The best order of 5 unequal ions in a quartic well

5 classical particles move on the x axis: 2 of kind A (charge q = 4, trap energy x⁴), 2 of kind B (charge q = 6, trap energy 1.5x⁴) and 1 of kind C (charge q = 9, trap energy 2.25x⁴). A pair at distance r adds qq′/r. Find the order in the ground state, and enclose its energy E₀.

Bounds, including the cost of other orders, are rounded outwards (lower ones down, upper ones up), and the closest rival's energy down and its slack up. Percentages come from the printed bounds.

In a fixed order each pair energy is convex in x′ − x, so it lies above its tangent at trial positions, a constant force qq′/r². The particles then decouple. With G the net force on one from the others, minimizing qx⁴/4 − Gx gives E ≥ E_trial − Σ [qx⁴/4 − Gx + ¾(G⁴/q)^(1/3)] for that whole order. Take BBAAC at −2.01, −1.01, −0.07, 0.76, 1.81. For each later particle, a row gives the distance, the pair energy and the force on that particle.
B₁ | 1, 36, 36 | 1.94, 12.371, 6.377 | 2.77, 8.664, 3.128 | 3.82, 14.136, 3.701
B₂ | 0.94, 25.532, 27.162 | 1.77, 13.559, 7.661 | 2.82, 19.149, 6.79
A₃ | 0.83, 19.277, 23.225 | 1.88, 19.149, 10.186
A₄ | 1.05, 34.286, 32.653
particle | G | qx³ | slack
B₁ | −49.206 | −48.724 | 0.0016
B₂ | −5.613 | −6.182 | 0.0090
A₃ | 0.128 | −0.001 | 0.039
A₄ | 1.361 | 1.756 | 0.012
C₅ | 53.33 | 53.368 | 8.0×10⁻⁶
The rows' pair energies sum to 71.171 + 58.24 + 38.426 + 34.286, and the trap adds 50.527. The minimum for BBAAC is therefore in [252.588, 252.651].

trial for BBAAC | lower | upper | gap/E₀
equal spacing 1 from −2.1, matched to the equilibrium | 224 | 255 | 12%
equilibrium rounded to 0.1 | 236 | 253 | 6.7%
equilibrium rounded to 0.01 | 252.588 | 252.651 | 0.025%
equilibrium rounded to 0.001 | 252.6469 | 252.6486 | 0.00067%

The closest rival, ABABC, taken at −2.174, −1.291, −0.367, 0.603, 1.805, has the unbalanced forces 0.032, −0.088, 0.07, −0.036, −0.013, so it can't go below its energy less its slack, 252.993 − 0.002 = 252.991. Certifying all 16 orders (up to reflection) at their equilibria, in interval arithmetic, took 0.02 s.
rank | order | spacings | E, at least
1 | BBAAC | 1.00, 0.94, 0.83, 1.05 | 252.6485
2 | ABABC | 0.88, 0.92, 0.97, 1.20 | 252.993
3 | ABBAC | 0.88, 1.06, 0.97, 1.07 | 253.024
4 | ACABB | 1.04, 1.13, 0.97, 1.02 | 253.068
5 | BABAC | 0.88, 0.92, 0.96, 1.06 | 253.223
6 | BAABC | 0.88, 0.80, 0.96, 1.19 | 253.297
7 | ABBCA | 0.89, 1.09, 1.29, 1.05 | 253.76
8 | ACBAB | 1.04, 1.28, 0.95, 0.89 | 253.88
9 | AABBC | 0.76, 0.90, 1.11, 1.21 | 253.90
10 | ABACB | 0.89, 0.94, 1.15, 1.18 | 254.00
11 | BAACB | 0.89, 0.81, 1.13, 1.17 | 254.22
12 | AABCB | 0.77, 0.92, 1.30, 1.18 | 255.06
13 | BACAB | 0.90, 1.10, 1.10, 0.90 | 255.46
14 | ABCAB | 0.90, 1.25, 1.11, 0.90 | 255.47
15 | ABCBA | 0.90, 1.26, 1.26, 0.90 | 255.50
16 | AACBB | 0.77, 1.07, 1.29, 1.03 | 255.60
The first equilibrium's energy is at most 252.6486. So 252.6485 ≤ E₀ ≤ 252.6486, and the ground state is BBAAC. Any inequivalent order costs at least 0.34 more, about 0.13% of E₀.